Young-diagram inequalities for the SU(4) diamond chain with bonds between its nodes

For each n ∈ ℤ, the sites aₙ, bₙ and cₙ have four states (colours), P swaps two sites, and

H = Σₙ [2 [P(aₙ, bₙ) + P(aₙ, cₙ) + P(bₙ, aₙ₊₁) + P(cₙ, aₙ₊₁) + P(aₙ, aₙ₊₁)] + P(bₙ, cₙ)].

Bound the ground-state energy per cell, e, in exact rationals.

Bounds and percentage ranges are rounded outwards (lower ends down, upper ends up). The gap and percentages come from the printed bounds.

Averaged over n, let x = ⟨P(aₙ, bₙ) + P(aₙ, cₙ) + P(bₙ, aₙ₊₁) + P(cₙ, aₙ₊₁)⟩/4, y = ⟨P(bₙ, cₙ)⟩ and z = ⟨P(aₙ, aₙ₊₁)⟩, so that e = 8x + y + 2z. A block here is two groups of sites, with one coupling inside each and one between them. The sum P(A) of all swaps in a group equals Σ(column − row) over the boxes of its Young diagram, which has at most four rows and is written by row lengths. The swaps across are P(A; B) = P(A ∪ B) − P(A) − P(B), and α⊗β → γ gives the diagrams of A, B and A ∪ B. A block's lowest level, averaged over its images under the lattice's symmetries, is a linear inequality on the means, and a linear program combines these.

Single bonds give x ≥ −1, y ≥ −1 and z ≥ −1, so e ≥ −8 − 1 − 2 = −11. Such blocks of three or four gain nothing in x, y and z alone.

Blocks of five sites:
- P(b₁, c₁, b₂, c₂; a₂) is least for [211]⊗[1] → [2111], at −5 + 2 = −3, so x ≥ −3/4 (the last optimum had −1).
- P(a₁, b₁, c₁, a₃; a₂) is least for [211]⊗[1] → [2111], at −5 + 2 = −3, so x + z ≥ −3/2 (was −2).
Then e = 6x + 2(x + z) + y ≥ −9/2 − 3 − 1 = −17/2 = −8.5. An optimal point is x = −3/4, y = −1, z = −3/4.

Blocks of six sites:
- P(a₁, b₁, c₁, b₂, c₂; a₂) is least for [221]⊗[1] → [2211], at −5 + 2 = −3, tied with [311]⊗[1] → [3111], so 4x + z ≥ −3 (was −15/4).
Then e = 2(4x + z) + y ≥ −6 − 1 = −7. An optimal point is x = −3/5, y = −1, z = −3/5.

All two-group blocks of up to six among seven consecutive sites (ordered a₁, b₁, c₁, a₂, …), with 9 unknowns, stay at −7.

From above, take products of antisymmetrized blocks. A swap is −1 inside one, and between blocks its mean is the chance of equal colours. Periods of 1, 2, 3 and 4 cells were searched.
- Single sites, repeated every two cells: give colour 1 to a₁, colour 2 to b₁, b₂, colour 3 to c₁, c₂ and colour 4 to a₂. Then x = 0, y = 0 and z = 0, so e ≤ 0.
- Pairs, repeated every four cells: antisymmetrize a₁b₁ in colours {1, 2}, c₁a₂ in colours {3, 4}, b₂c₂ in colours {1, 2}, a₃b₃ in colours {3, 4}, c₃a₄ in colours {1, 2} and b₄c₄ in colours {3, 4}. Then x = (−4×1 + 12×0)/16 = −1/4, y = (2×0 − 2×1)/4 = −1/2 and z = (2×0 + 2×1/2)/4 = 1/4, so e ≤ −2.
- Up to four sites, repeated every four cells: antisymmetrize a₁b₁c₁a₂ in a singlet, b₂c₂a₃b₃ in a singlet and c₃a₄b₄c₄ in a singlet. Then x = (−10×1 + 6×1/4)/16 = −17/32, y = (−3×1 + 1/4)/4 = −11/16 and z = (−1 + 3×1/4)/4 = −1/16, so e ≤ −81/16 = −5.0625.

Numerically, weighted clusters of 8 sites certify e ≥ −6.447 (2 s for the best cluster tried), and a matrix-product state of bond dimension 32 certifies e ≤ −6.141 (13 s). The gap between the rational bounds −7 and −81/16 is 1.94, about 22% of the best upper bound's depth below the infinite-temperature energy of 2.75. By the numerical bounds, the rational lower bound's own error is 28 to 45% of that gap.

The matrix-product state has x = −0.5916, y = −0.9991 and z = −0.2049 (uncertified). Its excess over −7, which includes its own error, is the sum of each inequality's slack times its multiplier:

inequality | slack | multiplier | product
4x + z ≥ −3 | 0.4287 | 2 | 0.8574
y ≥ −1 | 0.0009 | 1 | 0.0009

These products, from the rounded means, add up to 0.8583.